Weighted clusters for the spin-1 bilinear-biquadratic model on the staggered dimer square lattice, J = (0.6, 0.5, 1), b = 1.5

Spins 1 sit on the infinite staggered dimer square lattice. Its 2D cell has two sites (A1, A2), and A2(−1,1) is A2 shifted by (−1,1) cells. Each cell's four bonds form three symmetry classes:
class 1, J₁ = 0.6: A1–A2 (making dimers)
class 2, J₂ = 0.5: A1–A2(−1,1) (making dimers)
class 3, J₃ = 1: A1–A2(−1,0), A1–A2(0,1) (making chains)
H = Σ J [Sᵢ·Sⱼ + b (Sᵢ·Sⱼ)²] counts each bond once, with b = 1.5 and ħ = 1. Bound the ground-state energy per site, e.

Bounds are rounded outwards (lower ones down, upper ones up). Gaps and percentages come from the printed numbers.

Let c₁, c₂, c₃ be the means of ⟨S·S⟩ over each class and q₁, q₂, q₃ those of ⟨(S·S)²⟩ over each class. Then e = 0.3 c₁ + 0.25 c₂ + c₃ + 0.45 q₁ + 0.375 q₂ + 1.5 q₃. One bond has S·S = −2, −1, 1 at total spin 0, 1, 2, with levels 2.4, 0.3, 1.5 in class 1; 2, 0.25, 1.25 in class 2; 4, 0.5, 2.5 in class 3. Term by term, e ≥ (1/2) × 0.3 + (1/2) × 0.25 + 0.5 = 0.7750.

Any state bounds e from above. These repeat a unit along the given cell vectors, perhaps with commuting or disjoint gates on top, so that interval arithmetic can evaluate them on the infinite lattice.
optimized unit | repeated by | e ≤
two unentangled spins | (1,0) (0,1) | 2.325 + 10⁻⁶
one 10-site and one 8-site cluster | (3,0) (1,−3) | 1.9273
one 10-site and one 8-site cluster joined by four 3-site and three 2-site gates | (3,0) (1,−3) | 1.8590

For Anderson's cluster bound, spread one cell's total couplings, 0.6 for c₁, 0.5 for c₂, 2 for c₃, 0.9 for q₁, 0.75 for q₂ and 3 for q₃, over the matching terms in a cluster, to make an operator W. Averaged over its symmetry copies, ⟨W⟩ = 2e in the ground state, so e ≥ λ/2 for its lowest eigenvalue λ. The weights can be tuned, and other terms added with weights that cancel over equivalent places, since neither changes that average. These are five of 28 clusters tried with tuned weights, each the best trade-off of bound and simplicity in its size range, except IV, picked as a weaker contrast:
I, A1 with its four neighbours: A1, A2(−1,1), A2, A2(−1,0), A2(0,1)
II, a class-1 bond with four of its six neighbours: A1, A2, A1(1,0), A1(0,−1), A2(−1,0), A2(0,1)
III, a class-3 bond with its six neighbours: A1, A2(−1,0), A1(0,−1), A2(−1,1), A2, A1(−1,0), A2(0,1), A1(−1,−1)
IV, a class-2 bond with its six neighbours: A1, A2(−1,1), A2, A1(−1,1), A1(−1,0), A1(0,1), A2(−1,0), A2(0,1)
V, a class-1 bond with four of its six neighbours and four further sites: A1, A2, A1(1,0), A1(0,−1), A2(−1,0), A2(0,1), A1(1,1), A1(−1,−1), A2(1,1), A2(−1,−1)

The table has certified lower bounds on e, with the number of free weights in brackets. The gap is from a row's best bound to the best trial state's energy, relative to 1.2410, that state's depth below the infinite-temperature energy 3.1.
cluster | sites | bonds by class | equal weights | tuned weights | added pair terms | added four-site terms | gap | seconds
I | 5 | 1+1+2 | 1.4073 | none free | 1.4077 (2) | none free | 36% | 0.1
II | 6 | 1+2+4 | 1.4454 | none free | none free | none free | 33% | 0.1
III | 8 | 2+2+5 | 1.5085 | 1.6127 (4) | 1.6468 (10) | 1.6500 (16) | 17% | 2
IV | 8 | 4+1+4 | 1.4892 | 1.4901 (2) | 1.4913 (4) | none free | 30% | 0.4
V | 10 | 3+2+8 | 1.6280 | 1.6553 (4) | 1.6562 (8) | not run | 16% | 11
On V, tuned weights close 12% of the gap from 1.6280 and added pair terms 0.39%.

Number the sites of V from 1 to 10. Each row's terms share its weight evenly.
for | terms | equal weight | mean in a ground state of that W | tuned weight
c₁ | 1–2 | 0.2 | −0.252 | 0.4
c₁ | 7–9, 8–10 | 0.4 | −0.311 | 0.2
c₂ | 3–6, 4–5 | 0.5 | −0.147 | 0.5
c₃ | 1–5, 1–6, 2–3, 2–4 | 1 | −0.608 | 1.34
c₃ | 3–9, 4–10, 5–8, 6–7 | 1 | −0.824 | 0.66
q₁ | 1–2 | 0.3 | 1.104 | 0.61
q₁ | 7–9, 8–10 | 0.6 | 1.101 | 0.29
q₂ | 3–6, 4–5 | 0.75 | 1.161 | 0.75
q₃ | 1–5, 1–6, 2–3, 2–4 | 1.5 | 1.036 | 1.97
q₃ | 3–9, 4–10, 5–8, 6–7 | 1.5 | 1.014 | 1.03
Equal weights let c₃ be −0.824 on 3–9 but −0.608 on the equivalent 1–5. Tuning gives these two terms the weights 0.17 and 0.34, and both means become −0.665 in a mixture of the tuned W's lowest states. For total Sᶻ = 0, 1, 2, 3, 4, W's lowest levels are 3.3106, 3.3106, 3.3108, 3.4343, 3.6102, and no other sector goes below the least of them. With these rounded weights, interval Cholesky factorization proves W ≥ 3.3105, so e ≥ 1.6552. The table's 1.6553 comes from a separate certificate, with the weights tuned to seven decimals.

The best lower bound is the table's entry for V with added pair terms, whose certificate isn't printed. So 1.6562 ≤ e ≤ 1.8590, which is 0.4660 to 0.6688 below the unentangled state's 2.325. Diagonalizing 12 sites with periods (2,2) (1,−2) gives an uncertified 1.9139, which the upper bound rules out for the infinite lattice.
uncertified mean | optimum of cluster V | best trial state | difference × coefficient in e
c₁ | −0.2960 | −0.1563 | 0.0419
c₂ | −0.2347 | −0.0390 | 0.0489
c₃ | −0.6608 | −0.6030 | 0.0578
q₁ | 1.1050 | 1.1622 | 0.0257
q₂ | 1.1238 | 1.2104 | 0.0325
q₃ | 1.0306 | 1.0278 | −0.0042
The last column adds up to 0.2026, which differs from cluster V's gap of 0.2028 owing to rounding.

Retuning cluster III, without added terms, at other values of b gives these bounds, beside some of its uncertified means:
b | e ≥ | q₁ | q₂ | q₃
0 | −1.9645 | 2.15 | 2.09 | 2.43
0.5 | −0.2451 | 1.97 | 1.93 | 1.98
1 | 0.7704 | 1.21 | 1.22 | 1.07
2 | 2.4275 | 1.08 | 1.11 | 1.01
2.5 | 3.2309 | 1.06 | 1.09 | 1.01
3.5 | 4.8193 | 1.04 | 1.05 | 1.00
Used as a trial state at another b, the original ground state has energy e + (0.3 q₁ + 0.25 q₂ + q₃)(b − 1.5), which can't be below that row's bound. Since e ≤ 1.8590, b = 0.5 gives 0.3 q₁ + 0.25 q₂ + q₃ ≤ (−0.2451 − 1.8590)/(−1) ≤ 2.105.